Barta's bound for the XXZ model on a 7-site fragment of the simple cubic lattice

For 7 spins 1/2, H = Σ (SᵢˣSⱼˣ + SᵢʸSⱼʸ + 0.5 SᵢᶻSⱼᶻ) over 7 bonds: 1–4, 2–4, 3–4, 3–5, 3–6, 5–7, 6–7. Bound the lowest energy E with total Sᶻ = 1/2, and the step from E to the lowest energy with Sᶻ = 3/2.

Bounds are rounded outwards (lower ones down, upper ones up) unless marked “about”, and the stars' minima are rounded down. Errors and the step's range come from the printed bounds.

Rotating the sublattice {4,5,6} by π about z (Marshall) makes every exchange element −1/2, so E ≥ min Hψ/ψ for any ψ > 0 on the 35 configurations with 3 spins down. If a counts antiparallel bonds, ψ = 1 has Hψ/ψ = 0.875 − 0.75a. As a is at most 7 and averages 7×2×3×4/(7×6) = 4, −4.375 ≤ E ≤ −2.125.

Take ψ = tᵃ with t = 1.28. Exchanging an antiparallel bond's spins adds −½t^(the change in a) to the diagonal energy. The worst configuration at each a:
a | configurations | down spins of the worst | Hψ/ψ
7 | 1 | {4,5,6} | −0.875 − ½(4t⁻² + 2t⁻³ + t⁻⁴) ≥ −2.759
6 | 3 | {3,4,7} | −0.625 − ½(2 + 2t⁻¹ + 2t⁻²) ≥ −3.017
5 | 5 | {4,5,7} | −0.375 − ½(t² + t + 3t⁻²) ≥ −2.750
4 | 15 | {3,4,5} | −0.125 − ½(t³ + t² + 2) ≥ −2.993
3 | 9 | {1,5,7} | 0.125 − ½(t³ + 2t²) ≥ −2.562
2 | 1 | {5,6,7} | 0.375 − ½(2t) ≥ −0.905
1 | 1 | {1,2,4} | 0.625 − ½(t⁴) ≥ −0.718
So E ≥ −3.017. Raising t worsens the row a = 4, and lowering it a = 6. Numerically, those values of a hold 23% and 27% of the true state's weight.

For comparison, a star of d bonds with Sᶻ = m has its lowest level at −Δ/4 − ½√((d+1)²/4 + (Δ² − 1)m²) if |m| ≤ (d − 1)/2, where Δ = 0.5 is the zz coupling. Its polarized states, at Δd/4, lie higher. H is the sum of the stars of 2 and 3 bonds around {4,5,6}, with the minima −0.125 − ½√(1.5² − 0.75×0.5²) and −0.125 − 4/4, so E ≥ −2×0.844 − 1.125 = −2.813.

The eigenvector certifies −2.61886 ≤ E ≤ −2.61885. Barta's and Rayleigh's bounds, each optimized, with parameters counted after symmetry and errors relative to that upper end:
  tᵃ (1 parameter): −3.010 (15%) and −2.485 (5.1%)
  a factor per bond and site (8 parameters): −2.674 (2.1%) and −2.558 (2.3%)
  + pairs at distance 2 (11 parameters): −2.667 (1.8%) and −2.61842 (0.016%)
  + all pairs (11 parameters): −2.667 (1.8%) and −2.61842 (0.016%)
Rayleigh's best t is about 1.384, and at its unrounded value Barta's bound is about −3.4.

With 2 spins down, such functions give [−2.029813, −2.029812]. So by them alone the step lies between −2.029813 + 2.61842 = 0.588607 and −2.029812 + 2.667 = 0.637188. That sector's eigenvector certifies [−2.029813, −2.029812], and the two eigenvectors narrow the difference to [0.589037, 0.589048].